How small can Ni²³⁺ be?

Ni²³⁺ (boron-like nickel) has 5 electrons and a fixed nucleus, with H = Σᵢ(−½∇ᵢ² − 28/rᵢ) + W (continuum, nonrelativistic, atomic units), where W sums 1/rᵢⱼ over 10 pairs. What do bounds on energies prove about ⟨Σrᵢ⟩, ⟨Σrᵢ²⟩ and ⟨Σ1/rᵢ²⟩ in an exact ground state, of energy E?

Bounds are rounded outwards (lower ones down, upper ones up), as are the two percentages that pin ⟨Σ1/rᵢ²⟩. The gap and percentages come from the printed numbers.

The Hartree–Fock determinant 1s² 2s² 2p ²P° gives E ≤ −1014.3. So for an observable A and any number t, a lower bound L on H + tA gives, in the ground state, t⟨A⟩ ≥ L − E ≥ L + 1014.3. Smearing the 5 electrons to Gaussians of width s lowers their repulsion, and their difference from a screening charge (charges q shaped like exp(−r²/a²)) has a positive Coulomb energy. Dropping that square gives Onsager's inequality W ≥ Σᵢu(rᵢ) − D, with u(r) = maxₛ[Σq erf(r/√(a² + s²))/r − 1/(√(2π)s)] and D = ΣΣqq′/√(π(a² + a′²)). That leaves independent electrons, whose lowest levels we add up. At t = 0, (q, a) = (1.4, 0.054), (1.34, 0.12), (2.23, 0.25) gives D ≤ 70.41 (the unrounded sum of self-energies near 14.5, 5.97, 7.94 and cross terms near 16.1, 13.8, 12.2). At a few radii, with one term for each Gaussian and the smeared electron's self-energy last, adding the terms as rounded:

r | best s | u(r) | screened charge 28 − ru
0.05 | 0.050 | 18.6 + 11.1 + 9.7 − 8.0 = 31.4 | 26.4
0.1 | 0.072 | 12.4 + 9.2 + 9.2 − 5.5 = 25.3 | 25.5
0.2 | 0.12 | 6.8 + 6.1 + 7.7 − 3.3 = 17.3 | 24.5
0.5 | 0.29 | 2.75 + 2.61 + 4.17 − 1.38 = 8.15 | 23.9

Lower bounds on the filled levels of −½∇² − 28/r + u are 1s² −361.16, 2s² −80.69, 2p −78.63, so E ≥ −962.33 − 70.41 ≥ −1032.8. That gap, 18.5 or 1.8% of the upper bound's size, gets divided by t, so t can't be small, while a large t distorts the atom.

The virial theorem puts the kinetic energy at T ≤ 1032.8. Hardy's inequality gives ⟨Σ1/rᵢ²⟩ ≤ 8T ≤ 8263. Filling oscillator shells, 2 × 1.5 + 3 × 2.5 = 10.5, gives ⟨Σrᵢ²⟩ ≥ 10.5²/2T ≥ 0.053. Filling hydrogenic ones gives ⟨Σ1/rᵢ⟩ ≤ 2√((2/2 + 3/8)T) ≤ 75.4, so ⟨Σrᵢ⟩ ≥ 5²/75.4 ≥ 0.331. Adding tA to the one-electron potential, and refitting the screening, gives, around the best t:

A | t | L | ⟨A⟩
Σ1/rᵢ² | −0.015 | −1089.5 | ≤ 5014
Σ1/rᵢ² | −0.03 | −1156.1 | ≤ 4727
Σ1/rᵢ² | −0.07 | −1416.3 | ≤ 5743
Σ1/rᵢ² | 0.015 | −983.7 | ≥ 2040
Σ1/rᵢ² | 0.03 | −942.6 | ≥ 2390
Σ1/rᵢ² | 0.07 | −855.4 | ≥ 2270
Σrᵢ | 150 | −932.4 | ≥ 0.546
Σrᵢ | 300 | −844.7 | ≥ 0.565
Σrᵢ | 700 | −632.9 | ≥ 0.544
Σrᵢ² | 300 | −991.8 | ≥ 0.075
Σrᵢ² | 700 | −951.8 | ≥ 0.089
Σrᵢ² | 1500 | −885.0 | ≥ 0.086

With the term 700r², (q, a) = (1.49, 0.055), (1.45, 0.11), (2.03, 0.18) gives D ≤ 86.57 and, per electron, the lower bounds 1s² −353.58, 2p³ −52.69, so H + tA ≥ −865.23 − 86.57 ≥ −951.8. Hence ⟨Σrᵢ²⟩ ≥ (−951.8 + 1014.3)/700 ≥ 0.089. Compared with t = 0, this filling has 2 more in 2p, with 2 fewer in 2s.

With the term 300r, (q, a) = (1.19, 0.051), (1.89, 0.099), (1.91, 0.19) gives D ≤ 87.97 and, per electron, the lower bounds 1s² −339.77, 2p³ −25.73, so H + tA ≥ −756.73 − 87.97 ≥ −844.7. Hence ⟨Σrᵢ⟩ ≥ (−844.7 + 1014.3)/300 ≥ 0.565.

The term −0.03/r² lowers the effective l of s states to √(¼ − 0.06) − ½ = −0.064. Then (q, a) = (1.51, 0.05), (1.31, 0.12), (2.15, 0.24) gives D ≤ 75.54 and, per electron, the lower bounds 1s² −414.09, 2s² −86.21, 2p −79.92, so H + tA ≥ −1080.52 − 75.54 ≥ −1156.1. Hence ⟨Σ1/rᵢ²⟩ ≤ (−1156.1 + 1014.3)/(−0.03) ≤ 4727.

For comparison, per electron in the determinant's (not canonical) orbitals:

subshell | ⟨1/r²⟩ | ⟨r⟩ | ⟨r²⟩
1s | 1532 | 0.0545 | 0.00397
2s | 170 | 0.229 | 0.0614
2p | 55.9 | 0.195 | 0.0458
sum over all 5 | 3460 | 0.762 | 0.177

So ⟨Σ1/rᵢ²⟩, of which 1s supplies 89%, is pinned between 69% and 137% of the determinant's value. The bound on ⟨Σrᵢ⟩ reaches 74% (from T alone, 43%), and that on ⟨Σrᵢ²⟩, of which 2s supplies 69%, reaches 50% (from T alone, 30%). Neither gets an upper bound, since for t < 0 the energy is unbounded below.